Sharing out the kinetic energy in H₅⁴⁺ as a piece of the body-centred cubic lattice

Nuclei 1–5, each of charge 1, are fixed at (0,0,1), (1,1,0), (2,0,1), (3,1,0) and (4,2,1), in units of 1/√3. An electron in ℝ³, at distances r₁, …, r₅ from them, has H = −½Δ − 1/r₁ − … − 1/r₅ in atomic units. How well do fragments of fewer than 5 nuclei bound its ground energy E from below?

Bounds are rounded outwards (lower ones down, upper ones up). Gaps, and the percentages of them closed, come from the printed bounds.

The point group is C₁, and no two sites are equivalent. The distances are
site | to 1 | to 2 | to 3 | to 4 | to 5
1 | 0 | 1 | 1.15 | 1.91 | 2.58
2 | 1 | 0 | 1 | 1.15 | 1.91
3 | 1.15 | 1 | 0 | 1 | 1.63
4 | 1.91 | 1.15 | 1 | 0 | 1
5 | 2.58 | 1.91 | 1.63 | 1 | 0

If H is an average of Hamiltonians with charges on fewer sites, E is at least the average of their ground energies, since H's ground state is a trial state for each of these fragments. Single atoms do best with charge 5 each and the weights 1/5, 1/5, 1/5, 1/5 and 1/5, which gives E ≥ −12.5. For more sites, a search with linear programs picks weights, and charges in steps of 0.5. Beyond pairs it skips some sets of sites, favouring the most spread out. Pairs are certified in spheroidal coordinates, larger fragments by Birman–Schwinger.

With nearest-neighbour pairs:
−½Δ − 3/r₁ − 2/r₂ (sites 1 apart) ≥ −6.651, weight 1/3
−½Δ − 2/r₂ − 3/r₃ (sites 1 apart) ≥ −6.651, weight 1/6
−½Δ − 3/r₃ − 2/r₄ (sites 1 apart) ≥ −6.651, weight 1/6
−½Δ − 2/r₄ − 3/r₅ (sites 1 apart) ≥ −6.651, weight 1/3
The charges add up: (1/3)(3) = 1 on {1}; (1/3)(2) + (1/6)(2) = 1 on {2}; (1/6)(3) + (1/6)(3) = 1 on {3}; (1/6)(2) + (1/3)(2) = 1 on {4}; (1/3)(3) = 1 on {5}. So E ≥ −(1/3)(6.651) − (1/6)(6.651) − (1/6)(6.651) − (1/3)(6.651) ≥ −6.651.

With all pairs:
−½Δ − 2.5/r₁ − 2.5/r₄ (sites 1.91 apart) ≥ −4.607, weight 2/5
−½Δ − 2.5/r₂ − 2.5/r₃ (sites 1 apart) ≥ −6.212, weight 1/5
−½Δ − 2.5/r₂ − 2.5/r₅ (sites 1.91 apart) ≥ −4.607, weight 1/5
−½Δ − 2.5/r₃ − 2.5/r₅ (sites 1.63 apart) ≥ −4.931, weight 1/5
The charges add up: (2/5)(2.5) = 1 on {1}; (1/5)(2.5) + (1/5)(2.5) = 1 on {2}; (1/5)(2.5) + (1/5)(2.5) = 1 on {3}; (2/5)(2.5) = 1 on {4}; (1/5)(2.5) + (1/5)(2.5) = 1 on {5}. So E ≥ −(2/5)(4.607) − (1/5)(6.212) − (1/5)(4.607) − (1/5)(4.931) ≥ −4.993.

With triples:
−½Δ − 2/r₁ − 1/r₂ − 2/r₄ (sites 1, 1.91, 1.15 apart) ≥ −4.393, weight 1/4
−½Δ − 2/r₁ − 1/r₃ − 2/r₄ (sites 1.15, 1.91, 1 apart) ≥ −4.393, weight 1/4
−½Δ − 1.5/r₂ − 1.5/r₃ − 2/r₅ (sites 1, 1.91, 1.63 apart) ≥ −4.152, weight 1/2
The charges add up: (1/4)(2) + (1/4)(2) = 1 on {1}; (1/4)(1) + (1/2)(1.5) = 1 on {2}; (1/4)(1) + (1/2)(1.5) = 1 on {3}; (1/4)(2) + (1/4)(2) = 1 on {4}; (1/2)(2) = 1 on {5}. So E ≥ −(1/4)(4.393) − (1/4)(4.393) − (1/2)(4.152) ≥ −4.273.

With quadruples:
−½Δ − 1/r₁ − 1.5/r₂ − 1.5/r₃ − 2/r₅ (sites 1, 1.15, 2.58, 1, 1.91, 1.63 apart) ≥ −5.000, weight 1/4
−½Δ − 1.5/r₁ − 1/r₂ − 1.5/r₄ − 0.5/r₅ (sites 1, 1.91, 2.58, 1.15, 1.91, 1 apart) ≥ −3.541, weight 1/4
−½Δ − 1.5/r₁ − 1/r₃ − 1.5/r₄ − 0.5/r₅ (sites 1.15, 1.91, 2.58, 1, 1.63, 1 apart) ≥ −3.585, weight 1/4
−½Δ − 1.5/r₂ − 1.5/r₃ − 1/r₄ − 1/r₅ (sites 1, 1.15, 1.91, 1, 1.63, 1 apart) ≥ −4.519, weight 1/4
The charges add up: (1/4)(1) + (1/4)(1.5) + (1/4)(1.5) = 1 on {1}; (1/4)(1.5) + (1/4)(1) + (1/4)(1.5) = 1 on {2}; (1/4)(1.5) + (1/4)(1) + (1/4)(1.5) = 1 on {3}; (1/4)(1.5) + (1/4)(1.5) + (1/4)(1) = 1 on {4}; (1/4)(2) + (1/4)(0.5) + (1/4)(0.5) + (1/4)(1) = 1 on {5}. So E ≥ −(1/4)(5.000) − (1/4)(3.541) − (1/4)(3.585) − (1/4)(4.519) ≥ −4.162.

All 5 nuclei together, with 8 Sturmian shells each, give −3.9913 ≤ E ≤ −3.9826 in 1.6 s. Gaps are measured from −3.9826.
fragments | site sets tried | lower | gap/(−E) | previous gap closed | added time
atoms | 5 | −12.5 | 214% | – | –
nearest-neighbour pairs | 4 | −6.651 | 67% | 69% | 0.3 s
all pairs | 10 | −4.993 | 25% | 62% | 0.3 s
triples | 6 | −4.273 | 7.3% | 71% | 22 s
quadruples | 4 | −4.162 | 4.5% | 38% | 20 s

By weight, the chosen pairs are 1.67 apart, against 1.43 over all 10 pairs. Searching again without one pair takes −4.993 to −5.295 for {1,4}, −5.157 for {3,5}, −5.149 for {2,3} and −5.140 for {2,5}. The pair bound lets each fragment choose its own state, with these uncertified moments:
state | ⟨−½Δ⟩ | ⟨1/r⟩ at 1 | ⟨1/r⟩ at 2 | ⟨1/r⟩ at 3 | ⟨1/r⟩ at 4 | ⟨1/r⟩ at 5
{1,4}, charges 2.5, 2.5 | 2.74 | 1.47 | – | – | 1.47 | –
{2,3}, charges 2.5, 2.5 | 3.26 | – | 1.89 | 1.89 | – | –
{2,5}, charges 2.5, 2.5 | 2.74 | – | 1.47 | – | – | 1.47
{3,5}, charges 2.5, 2.5 | 2.73 | – | – | 1.53 | – | 1.53
all 5 | 1.3 | 0.876 | 1.24 | 1.32 | 1.18 | 0.715
On average they pay 2.84 of kinetic energy for 7.83 of attraction, where the real state pays 1.3 for 5.3.

The nuclei repel by at least 7.776, so the −6.651 from nearest-neighbour pairs, unlike the atoms' bound, puts this geometry above −0.5, the energy of hydrogen and 4 distant bare nuclei.